Ising model on the star lattice, with J₁, J₂, J₃, J₄ and J₆

The infinite star lattice has sites (0,−5), (−5,0), (5,0), (3,1), (1,3), (0,5), repeated with periods (4,4) and (−4,8), with metric R² = x² + xy + y². Each site has a spin σ = ±1, and H = Σ J σᵢσⱼ, counting each pair once, with couplings labelled by symmetry class.

class | R² | example | pairs per site
1 | 3 | (5,0) to (3,1) | 1
2 | 4 | (3,1) to (1,3) | 1/2
3 | 13 | (5,0) to (1,3) | 2
4 | 25 | (5,0) to (0,5) | 1
6 | 28 | (5,0) to (−1,4) | 1

Bound the ground-state energy per site, E₀, for (J₁, J₂, J₃, J₄, J₆) = (20, −12, 1, 4, 2), (20, 13, −12, −3, −5), (4, 4, 1, 3, 1), (3, −2, −1, −1, 1) and (3, 2, 1, 1, −1).

With spatial averages C = ⟨σᵢσⱼ⟩, the energy per site is E = J₁C₁ + (1/2)J₂C₂ + 2J₃C₃ + J₄C₄ + J₆C₆. An inequality that holds in every state of a small cluster can be averaged over all the cluster's symmetry images. That makes it a linear constraint on these moments in any configuration, periodic or not. Below, a, b, c, … are the values on a cluster's sites, in order, and brackets give the classes of their pairs. Each step adds a constraint that the last optimum violates, and minimizes E again. The steps were picked from a wider search, with the final certificate known.

For (20, −12, 1, 4, 2), E = 20C₁ − 6C₂ + 2C₃ + 4C₄ + 2C₆. Term by term, E ≥ −34 at the moments (C₁, C₂, C₃, C₄, C₆) = (−1, 1, −1, −1, −1).
On the equilateral triangle a (4,−1), b (5,0), c (3,1) [all pairs in class 1], ⟨(a+b+c)²⟩ = 3 + 6C₁ ≥ 1, as the sum is odd, so L₁ = 1 + 3C₁ ≥ 0. It was −2 at the last optimum; now linear programming gives E ≥ −62/3 at (−1/3, 1, −1, −1, −1).
On the triangle a (5,0), b (3,1), c (0,5) [ab in class 1; bc in 3; ac in 4], (a+b+c)² ≥ 1 gives L₂ = 1 + C₁ + C₃ + C₄ ≥ 0. It was −4/3; now E ≥ −18 at (−1/3, 1, 1/3, −1, −1).
On (4,−1), (5,0), (0,5) [ab in 1; bc in 4; ac in 6], (a+b+c)² ≥ 1 gives L₃ = 1 + C₁ + C₄ + C₆ ≥ 0. It was −4/3; now E ≥ −46/3 at (−1/3, 1, −1, 1/3, −1).
On a (4,−1), b (5,0), c (3,1), d (−1,4), e (0,5) [ab, ac, bc, de in 1; cd, ce in 3; ad, be in 4; ae, bd in 6], ⟨(a+b+c+d+e)²⟩ = 5 + 8C₁ + 4C₃ + 4C₄ + 4C₆ ≥ 1, so L₄ = 1 + 2C₁ + C₃ + C₄ + C₆ ≥ 0. It was −4/3, but (−1/3, 1, 1/3, −1, 1/3) still reaches −46/3.
On (5,0), (3,1), (1,3) [ab in 1; bc in 2; ac in 3], (a+b−c)² ≥ 1 gives L₅ = 1 + C₁ − C₂ − C₃ ≥ 0. It was −2/3; now E ≥ −14 at (−1/3, 1, −1/3, −1/3, 1/3).
The certificate is E + 14 = 4L₁ + 2L₂ + 2L₄ + 2L₅ + 4(1 − C₂), in which no term is negative. From above, a search of periodic cells suggests σ = −1 only where 11x + 4y ≡ 1, 5, 7, 13, 17, 23, 29, 31, 37, 43, 47, 53, 55, 59 mod 60 (30-site cell). Per cell 20 of 30, 0 of 15, 40 of 60, 20 of 30 and 10 of 30 pairs are antiparallel, which matches the optimum, so E₀ = −14.
Relative to the ordering energy (a uniformly random configuration’s energy minus this one’s), 14, the gap went 143%, 48%, 29%, 9.5%, 9.5%, 0, and dropping one constraint reopens it to 57% (L₁), 9.5% (L₂), 9.5% (L₄) or 9.5% (L₅). For general couplings the multipliers are (J₁ + 2J₃ − 2J₄ − J₆)/3 on L₁, J₄ − J₆ on L₂, J₆ on L₄, J₄ − 2J₃ on L₅ and (4J₃ − J₂ − 2J₄)/2 on (1 − C₂). Varying J₄ alone, the proof holds for 2 ≤ J₄ ≤ 8. Below 2 the structure is beaten by σ = −1 only where x + y ≡ 0, 1, 3 mod 8 (12-site cell), with moments (−1/3, 1, −1/3, 1/3, −1/3). Above 8 it is beaten by σ = −1 only where x − y ≡ 1, 2, 3 mod 8 (12-site cell), with moments (−1/3, 1/3, 1/3, −1, 1/3).

For (20, 13, −12, −3, −5), E = 20C₁ + (13/2)C₂ − 24C₃ − 3C₄ − 5C₆. With L₁ to L₅, E ≥ −271/6 at (−1/3, −1, 1, 1, 1).
On (4,−1), (5,0), (1,3) [ab in 1; ac, bc in 3], (a+b−c)² ≥ 1 gives L₆ = 1 + C₁ − 2C₃ ≥ 0. It was −4/3; now E ≥ −175/6 at (−1/3, −1, 1/3, 1, 1).
On the sites of L₃, (a+b−c)² ≥ 1 gives L₇ = 1 + C₁ − C₄ − C₆ ≥ 0. It was −4/3; now E ≥ −151/6 at (−1/3, −1, 1/3, −1/3, 1).
On (5,0), (3,1), (−1,4) [ab in 1; bc in 3; ac in 6], (a+b−c)² ≥ 1 gives L₈ = 1 + C₁ − C₃ − C₆ ≥ 0. It was −2/3; now E ≥ −143/6 at (−1/3, −1, 1/3, 1/3, 1/3).
On the sites of L₄, ⟨(a+b+c−d−e)²⟩ = 5 + 8C₁ − 4C₃ − 4C₄ − 4C₆ ≥ 1, so L₉ = 1 + 2C₁ − C₃ − C₄ − C₆ ≥ 0. It was −2/3; now E ≥ −131/6 at (−1/3, −1, 1/3, −1/3, 1/3).
The certificate is E + 131/6 = (5/6)L₁ + (19/2)L₆ + 2L₈ + 3L₉ + (13/2)(1 + C₂). Take σ = −1 only where 3x + y ≡ 1, 6, 7 mod 8 (12-site cell). Per cell 8 of 12, 6 of 6, 8 of 24, 8 of 12 and 4 of 12 pairs are antiparallel, which matches the optimum, so E₀ = −131/6.
Relative to the ordering energy, 131/6, the gap went 107%, 34%, 15%, 9.2%, 0, and dropping one constraint reopens it to 1.9% (L₁), 58% (L₆), 6.1% (L₈) or 9.2% (L₉). For general couplings the multipliers are (2J₁ + 2J₃ + 2J₄ + J₆)/6 on L₁, (J₆ − 2J₃)/2 on L₆, J₄ − J₆ on L₈, −J₄ on L₉ and J₂/2 on (1 + C₂). Varying J₄ alone, the proof holds for −5 ≤ J₄ ≤ 0. Above 0 the structure is beaten by σ = −1 only at (3,−4), (−1,−3), (4,−1), (5,0), (−4,1), (1,3), (−3,4), (7,5), (0,7), with periods (12,0), (0,12) (18-site cell), with moments (−1/3, −1, 1/3, −1, 1/3).

For (4, 4, 1, 3, 1), E = 4C₁ + 2C₂ + 2C₃ + 3C₄ + C₆. With L₁ to L₉, E ≥ −16/3 at (−1/3, −1, 1/3, −1, 1/3).
The certificate is E + 16/3 = (1/3)L₁ + L₂ + L₄ + 2(1 + C₂) + (1 + C₄). Take σ = −1 only at (3,−4), (−1,−3), (4,−1), (5,0), (−4,1), (1,3), (−3,4), (7,5), (0,7), with periods (12,0), (0,12) (18-site cell). Per cell 12 of 18, 9 of 9, 12 of 36, 18 of 18 and 6 of 18 pairs are antiparallel, which matches the optimum, so E₀ = −16/3.
Relative to the ordering energy, 16/3, dropping one constraint reopens the gap to 13% (L₂). Dropping just L₁ or L₄ costs nothing. As C₆ = 1/3 − (1/3)L₁ − L₂ + L₄, any configuration within ε of E₀ has 1/3 − ε ≤ C₆ ≤ 1/3 + ε.

For (3, −2, −1, −1, 1), E = 3C₁ − C₂ − 2C₃ − C₄ + C₆. With L₁ to L₉, E ≥ −4 at (−1/3, 1/3, 1/3, 1, −1).
On the sites of L₂, (a+b−c)² ≥ 1 gives L₁₀ = 1 + C₁ − C₃ − C₄ ≥ 0. It was −2/3; now E ≥ −10/3 at (−1/3, 1, −1/3, 1, −1).
On the sites of L₈, (a+b+c)² ≥ 1 gives L₁₁ = 1 + C₁ + C₃ + C₆ ≥ 0. It was −2/3, but (−1/3, 1/3, 1/3, 1/3, −1) still reaches −10/3.
On a (4,−1), b (5,0), c (7,0), d (3,1), e (8,1), f (1,3), g (8,3), k (0,5), l (0,7), add these lines, whose means follow the arrows:
  2(ab + ad + bd) → 6C₁
  −2(bc + df) → −4C₂
  −2(bf + cd) − 3(ac + af) → −10C₃
  3(ae + ak) → 6C₆
  2cf − (bg + dl) → 0, in a further class 5, with R² = 27
  bl + dg − (ck + ef) → 0, in a further class 7, with R² = 39
  2ek − 2gl → 0, in a further class 8′, with R² = 48
Over 2⁹ states the least sum is −10, so L₁₂ = 5 + 3C₁ − 2C₂ − 5C₃ + 3C₆ ≥ 0. It was −4/3; now E ≥ −28/9 at (−1/3, 5/9, 1/9, 5/9, −7/9).
The certificate is E + 28/9 = (1/9)L₁ + (2/3)L₅ + L₁₀ + (1/2)L₁₁ + (1/6)L₁₂. Take σ = −1 only where x + y ≡ 0, 1, 3, 5, 7, 8, 11, 16, 21 mod 24 (36-site cell). Per cell 24 of 36, 4 of 18, 32 of 72, 8 of 36 and 32 of 36 pairs are antiparallel, which matches the optimum, so E₀ = −28/9.
Relative to the ordering energy, 28/9, the gap went 29%, 7.1%, 7.1%, 0, and dropping one constraint reopens it to 1.0% (L₁), 7.1% (L₅), 14% (L₁₀), 7.1% (L₁₁) or 7.1% (L₁₂). The simpler choice of σ = −1 only where y ≡ 0, 3, 8, 13, 15 mod 16 (24-site cell) has moments (−1/3, 2/3, 0, 1/2, −2/3), so the certificate's nonzero terms are L₁₀ = 1/6 and L₁₂ = 2/3, and it lies 1/6 + (1/6)·(2/3) = 5/18 above the lower bound.

For (3, 2, 1, 1, −1), E = 3C₁ + C₂ + 2C₃ + C₄ − C₆. With L₁ to L₁₂, E ≥ −4 at (−1/3, −1, −1, 1/3, 1/3).
On the sites of L₅, (a+b+c)² ≥ 1 gives L₁₃ = 1 + C₁ + C₂ + C₃ ≥ 0. It was −4/3; now E ≥ −10/3 at (−1/3, −1/3, −1/3, −1/3, 1).
On the sites of L₁₂, add:
  2(ab + ad + bd) → 6C₁
  2(bc + df) → 4C₂
  3(ac + af) + 2(bf + cd) → 10C₃
  −3(ae + ak) → −6C₆
  2cf − (bg + dl) → 0, in class 5
  bl + dg − (ck + ef) → 0, in class 7
  2ek − 2gl → 0, in class 8′
Over 2⁹ states the least sum is −10, so L₁₄ = 5 + 3C₁ + 2C₂ + 5C₃ − 3C₆ ≥ 0. It was −4/3; now E ≥ −28/9 at (−1/3, −5/9, −1/9, −5/9, 7/9).
The certificate is E + 28/9 = (1/9)L₁ + L₂ + (1/2)L₈ + (2/3)L₁₃ + (1/6)L₁₄. Take σ = −1 only where 7x + y ≡ 1, 2, 3, 5, 9, 10, 18, 19, 23 mod 24 (36-site cell). Per cell 24 of 36, 14 of 18, 40 of 72, 28 of 36 and 4 of 36 pairs are antiparallel, which matches the optimum, so E₀ = −28/9.
Relative to the ordering energy, 28/9, the gap went 29%, 7.1%, 0, and dropping one constraint reopens it to 1.0% (L₁), 14% (L₂), 7.1% (L₈), 7.1% (L₁₃) or 7.1% (L₁₄). The simpler choice of σ = −1 only where 4x − y ≡ 1, 4, 5, 8, 17, 19, 23, 28, 31, 32, 35, 41 mod 48 (24-site cell) has moments (−1/3, −2/3, 0, −1/2, 2/3), so the certificate's nonzero terms are L₂ = 1/6 and L₁₄ = 2/3, and it lies 1/6 + (1/6)·(2/3) = 5/18 above the lower bound.

The searches whose results were kept took 0.8 s.